Order of two Bloch levels at T in an orthorhombic lattice with space group Pnma

A particle in the infinite continuum has H = −∇² + V, with

V = −1.5 C₁ − 1.5 C₂ + 1.5 C₃
C₁ = sin y sin z
C₂ = sin x sin y cos z
C₃ = cos x cos 2y cos z

The coordinates are the phases bᵢ·r of the cell's reciprocal basis, so ∇² = ∂x² + 0.75∂y² + 1.25∂z², with energies in units of ħ²b₁²/2m. Reciprocal vectors G = (h, j, l) have integer entries, and |G|² = h² + 0.75j² + 1.25l².

At Bloch vector k = (0, 1/2, 1/2), sector A is even under (x, y, z) → (−x, −y, −z), and odd under (−x + π, y + π, z + π). Sector B is even under (x + π, −y + π, −z + π), and odd under (−x + π, y + π, z + π). Bound their lowest levels, E_A and E_B, and Δ = E_B − E_A.

Bounds are rounded outwards (lower ones down, upper ones up), and each term in a sum's upper bound is rounded up. Percentages, and bounds on Δ for this V, come from the printed numbers.

Term by term V ≥ −(1.5×1 + 1.5×1 + 1.5×1) = −4.5, and subdividing the cell proves V ≥ v = −2.6.

Sector A has symmetrized waves of kinetic energy 0.5, 1.5, 1.5, …, of which twelve are needed.

function | kinetic energy t | mean square
f₁ = cos(y/2 + z/2) | 0.5 | 1/2
f₂ = sin x sin(y/2 + z/2) | 1.5 | 1/4
f₃ = cos(3y/2 − z/2) | 2 | 1/2
f₄ = cos x cos(3y/2 + z/2) | 3 | 1/4
f₅ = sin x sin(3y/2 − z/2) | 3 | 1/4
f₆ = cos(y/2 − 3z/2) | 3 | 1/2
f₇ = sin x sin(y/2 − 3z/2) | 4 | 1/4
f₈ = cos(3y/2 + 3z/2) | 4.5 | 1/2
f₉ = sin x sin(3y/2 + 3z/2) | 5.5 | 1/4
f₁₀ = cos x cos(3y/2 − 3z/2) | 5.5 | 1/4
f₁₁ = cos x cos(5y/2 − z/2) | 6 | 1/4
f₁₂ = cos x cos(5y/2 + 3z/2) | 8.5 | 1/4

C₁f₁ = −(1/4) f₁ + (1/4) f₃ + (1/4) f₆ − (1/4) f₈
C₂f₁ = (1/4) f₂ + (1/4) f₅ + (1/4) f₇ + (1/4) f₉
C₃f₁ = (1/4) f₄ + (1/4) f₁₀ + (1/4) f₁₁ + (1/4) f₁₂
Vf₁ = 0.375 f₁ − 0.375 f₂ − 0.375 f₃ + 0.375 f₄ − 0.375 f₅ − 0.375 f₆ − 0.375 f₇ + 0.375 f₈ − 0.375 f₉ + 0.375 f₁₀ + 0.375 f₁₁ + 0.375 f₁₂

So f₁ has energy θ = 0.5 + 0.375 = 0.875, and squared couplings (after normalization) w₂ = 0.375²/2 = 0.0703125, w₃ = 0.375² = 0.140625, w₄ = 0.375²/2 = 0.0703125, w₅ = 0.375²/2 = 0.0703125, w₆ = 0.375² = 0.140625, w₇ = 0.375²/2 = 0.0703125, w₈ = 0.375² = 0.140625, w₉ = 0.375²/2 = 0.0703125, w₁₀ = 0.375²/2 = 0.0703125, w₁₁ = 0.375²/2 = 0.0703125 and w₁₂ = 0.375²/2 = 0.0703125. Orthogonal to f₁, H ≥ t + v ≥ 1.5 − 2.6 = −1.1. By the Schur complement, any E below −1.1 with Σ w/(t + v − E) ≤ θ − E is a lower bound. At E = −1.15 the sum is 0.0703125/0.05 + 0.140625/0.55 + 0.28125/1.55 + 0.0703125/2.55 + 0.140625/3.05 + 0.140625/4.05 + 0.0703125/4.55 + 0.0703125/7.05 ≤ 1.407 + 0.256 + 0.182 + 0.028 + 0.047 + 0.035 + 0.016 + 0.010 = 1.981, and θ − E = 2.025, so E_A ≥ −1.15. Temple's inequality gives nothing from f₁, since −1.1, the bound on the sector's second level, doesn't exceed θ. V averages 0 in f₃, so f₁ + u f₃ has energy (0.875 − 0.75 u + 2 u²)/(1 + u²), and u = 0.3 gives E_A ≤ 0.77.

Sector B starts at t = 0.5, 1.5, 1.5, …, of which twelve are needed.

function | t | mean square
g₁ = sin(y/2 + z/2) | 0.5 | 1/2
g₂ = sin x cos(y/2 + z/2) | 1.5 | 1/4
g₃ = sin(3y/2 − z/2) | 2 | 1/2
g₄ = cos x sin(3y/2 + z/2) | 3 | 1/4
g₅ = sin x cos(3y/2 − z/2) | 3 | 1/4
g₆ = sin(y/2 − 3z/2) | 3 | 1/2
g₇ = sin x cos(y/2 − 3z/2) | 4 | 1/4
g₈ = sin(3y/2 + 3z/2) | 4.5 | 1/2
g₉ = sin x cos(3y/2 + 3z/2) | 5.5 | 1/4
g₁₀ = cos x sin(3y/2 − 3z/2) | 5.5 | 1/4
g₁₁ = cos x sin(5y/2 − z/2) | 6 | 1/4
g₁₂ = cos x sin(5y/2 + 3z/2) | 8.5 | 1/4

C₁g₁ = (1/4) g₁ + (1/4) g₃ − (1/4) g₆ − (1/4) g₈
C₂g₁ = (1/4) g₂ − (1/4) g₅ + (1/4) g₇ − (1/4) g₉
C₃g₁ = −(1/4) g₄ − (1/4) g₁₀ + (1/4) g₁₁ + (1/4) g₁₂
Vg₁ = −0.375 g₁ − 0.375 g₂ − 0.375 g₃ − 0.375 g₄ + 0.375 g₅ + 0.375 g₆ − 0.375 g₇ + 0.375 g₈ + 0.375 g₉ − 0.375 g₁₀ + 0.375 g₁₁ + 0.375 g₁₂

Here θ = 0.5 − 0.375 = 0.125, and w₂ = 0.375²/2 = 0.0703125, w₃ = 0.375² = 0.140625, w₄ = 0.375²/2 = 0.0703125, w₅ = 0.375²/2 = 0.0703125, w₆ = 0.375² = 0.140625, w₇ = 0.375²/2 = 0.0703125, w₈ = 0.375² = 0.140625, w₉ = 0.375²/2 = 0.0703125, w₁₀ = 0.375²/2 = 0.0703125, w₁₁ = 0.375²/2 = 0.0703125 and w₁₂ = 0.375²/2 = 0.0703125. E must stay below 1.5 − 2.6 = −1.1. At E = −1.2 the sum is 0.0703125/0.1 + 0.140625/0.6 + 0.28125/1.6 + 0.0703125/2.6 + 0.140625/3.1 + 0.140625/4.1 + 0.0703125/4.6 + 0.0703125/7.1 ≤ 0.704 + 0.235 + 0.176 + 0.028 + 0.046 + 0.035 + 0.016 + 0.010 = 1.250, and θ − E = 1.325, so E_B ≥ −1.2. Temple fails, as −1.1 ≤ θ. V averages 0 in g₃, so g₁ + u g₃ has energy (0.125 − 0.75 u + 2 u²)/(1 + u²), and u = 0.19 gives E_B ≤ 0.06.

So far −1.97 ≤ Δ ≤ 1.21, which leaves the order open. Now let P project on a sector's n functions of least kinetic energy, listed above or not. Ritz's upper bound ignores the rest. Schur's lower bound keeps the couplings to them, but lowers V to −2.6 among them. Aronszajn's lowers W = V + 2.6 ≥ 0 to WP(PWP)⁻¹PW, and also bounds the second level, which Temple's inequality needs.

sector | n | Ritz (upper) | Schur | Aronszajn | Temple | (upper − best lower)/splitting | time
A | 1 | 0.88 | −1.15 | −1.12 | no bound | 345% | 5 ms
A | 3 | 0.71 | −0.77 | −0.66 | no bound | 236% | 5 ms
A | 7 | 0.50 | 0.25 | 0.29 | −2.86 | 36% | 5 ms
A | 19 | 0.407 | 0.378 | 0.379 | −0.036 | 4.8% | 7 ms
A | 43 | 0.3882 | 0.3860 | 0.3860 | 0.3313 | 0.38% | 11 ms
A | 98 | 0.386405 | 0.386373 | 0.386373 | 0.384868 | 0.0055% | 34 ms
A | 229 | 0.38637705 | 0.38637697 | 0.38637697 | 0.38637115 | 1.4×10⁻⁵% | 0.1 s
B | 1 | 0.13 | −1.20 | −1.14 | no bound | 219% | 4 ms
B | 3 | 0.09 | −0.89 | −0.77 | no bound | 148% | 5 ms
B | 7 | −0.07 | −0.31 | −0.28 | −0.61 | 36% | 5 ms
B | 19 | −0.178 | −0.199 | −0.198 | −0.266 | 3.5% | 6 ms
B | 43 | −0.1920 | −0.1936 | −0.1936 | −0.2033 | 0.28% | 12 ms
B | 98 | −0.193270 | −0.193307 | −0.193307 | −0.193729 | 0.0064% | 33 ms
B | 229 | −0.19330263 | −0.19330268 | −0.19330269 | −0.19330376 | 8.6×10⁻⁶% | 0.1 s

Hence −0.57967973 ≤ Δ ≤ −0.57967960, and B is lower. Among all the levels at this k (uncertified), E_A is shared by bands 3 and 4 and E_B is shared by bands 1 and 2.

First-order perturbation theory gives Δ = −0.75. Second order gives 0.875 − 0.0703125/1 − 0.140625/1.5 − 0.28125/2.5 − 0.0703125/3.5 − 0.140625/4 − 0.140625/5 − 0.0703125/5.5 − 0.0703125/8 ≈ 0.493 for A, which is provably too high, by about 18% of |Δ|. For B it gives 0.125 − 0.0703125/1 − 0.140625/1.5 − 0.28125/2.5 − 0.0703125/3.5 − 0.140625/4 − 0.140625/5 − 0.0703125/5.5 − 0.0703125/8 ≈ −0.257, which is provably too low, by about 11% of |Δ|.

By Hellmann–Feynman, ⟨C⟩ is a level's slope in that term's amplitude. The means in the converged states are uncertified, and the last column is proved.

term | mean in f₁ | in state A | in g₁ | in state B | Δ without the term
C₁ | −1/4 | 0.13 | 1/4 | 0.44 | [−0.000001, 0.000001]
C₂ | 0 | 0.28 | 0 | 0.14 | [−0.708, −0.707]
C₃ | 0 | −0.09 | 0 | −0.06 | [−0.599, −0.598]